The scattering parameter of the Gaussian shell of radius 2 in the d wave, bounded by its Born series

In the continuum in three dimensions, H = −∇² + g v(r) (ħ = 1, mass ½), with v(r) = e^(−(r − 2)²). At zero energy and ℓ = 2 the radial function R approaches r² − a/r³. How tightly do N Born terms confine a at g = 60 and g = −2.1, and what changes with ℓ = 3?

Bounds are rounded outwards (lower ones down, upper ones up), as is the limit on the eigenvalues x, but coefficients in formulas go to the nearest. Percentages, except shares of μ, come from the printed numbers.

In the Born series a = m₀g − m₁g² + m₂g³ − …, each order inserts v and the zero-energy Green function min(r, s)²/(5 max(r, s)³) once more. Piecewise Taylor polynomials enclose these nested integrals in 0.5 s:

m₀ = ∫ r⁶ v dr/5 ≈ 81.84303
m₁ ≈ 22.27988, m₂ ≈ 7.781272, m₃ ≈ 2.863690, m₄ ≈ 1.068757, m₅ ≈ 0.4005072, m₆ ≈ 0.1502737

These are moments of a positive measure μ on the eigenvalues x of the Birman–Schwinger kernel K = √v (−∇²)⁻¹ √v, and a = ∫ g dμ/(1 + gx). Here Tr K ≈ 0.70915 and Tr K² ≈ 0.16035, which exceeds each x², so 0 < x < 1/2.4. For g > −2.4, Jensen's inequality for dμ shows that 81.8430g/(1 + 0.272227g) is below a for repulsion and above it for attraction. For x dμ it gives a ≤ 81.8430g − 22.2799g²/(1 + 0.349251g). For (1 − 2.4x)dμ, whose mean is (m₁ − 2.4m₂)/(m₀ − 2.4m₁) ≈ 0.127059, it gives a ≥ 40.8186g/(1 + 0.127059g) + 41.0244g/(1 + 5g/12). With m₀m₂ − m₁² ≈ 140.45, m₀m₃ − m₁m₂ ≈ 61.007 and m₁m₃ − m₂² ≈ 3.2545, the two-point Gauss rule sharpens the first formula to (81.8430g + 13.2703g²)/(1 + 0.434371g + 0.0231719g²). Decimals are shown rounded, while these formulas, the Born sums and the bounds use unrounded ones. The tables use such rules for N moments, fixing nodes at the ends of the range as needed (Radau, Lobatto), and gaps are relative to a as found by direct integration.

At g = 60 the series diverges, its radius being below m₀/m₁ ≈ 3.673:
N | Born sum | lower | upper | gap
1 | 4911 | 188 | 4911 | 798%
2 | −75300 | 283 | 1826 | 261%
3 | 1605000 | 378 | 1258 | 149%
4 | −3.551×10⁷ | 476 | 1052 | 97%
5 | 7.956×10⁸ | 491 | 709 | 37%
6 | −1.789×10¹⁰ | 563 | 693 | 22%
7 | 4.028×10¹¹ | 566 | 609 | 7.3%
Direct integration (uncertified) gives 592, so the upper bound has 80% of the slack at N = 4.

At g = −2.1 the sector has no bound state, since 2.1 < 2.4:
N | Born sum | lower | upper | gap
1 | −171.9 | −1375 | −171 | 199%
2 | −270.1 | −958 | −401 | 92%
3 | −342.2 | −807 | −540 | 44%
4 | −397.9 | −722 | −596.5 | 21%
5 | −441.5 | −635 | −603.05 | 5.3%
6 | −475.9 | −607.7 | −603.719 | 0.66%
7 | −502.9 | −603.97 | −603.7519 | 0.036%
Direct integration (uncertified) gives −603.7537, so the four-term sum misses by 34% and the Gauss rule by 1.2%.

With ℓ = 3, R approaches r³ − a/r⁴:
m₀ = ∫ r⁸ v dr/7 ≈ 559.2250
m₁ ≈ 71.90570, m₂ ≈ 13.95454, m₃ ≈ 2.994998
Now Tr K ≈ 0.50654 and Tr K² ≈ 0.062615, so 0 < x < 1/3.9. For g > −3.9, 369.051g/(1 + 0.0627096g) + 190.174g/(1 + 10g/39) ≤ a ≤ 559.225g − 71.9057g²/(1 + 0.194067g). At g = 60 that is 5345 ≤ a ≤ 13081, around the integrated 7821, a gap of 99% instead of 149%. The Gauss rule (559.225g + 70.6914g²)/(1 + 0.254990g + 0.00783357g²) gives a ≥ 6472. Numerically, the largest x is 1/4.432 instead of 1/2.664, and its share of μ 45% instead of 66%.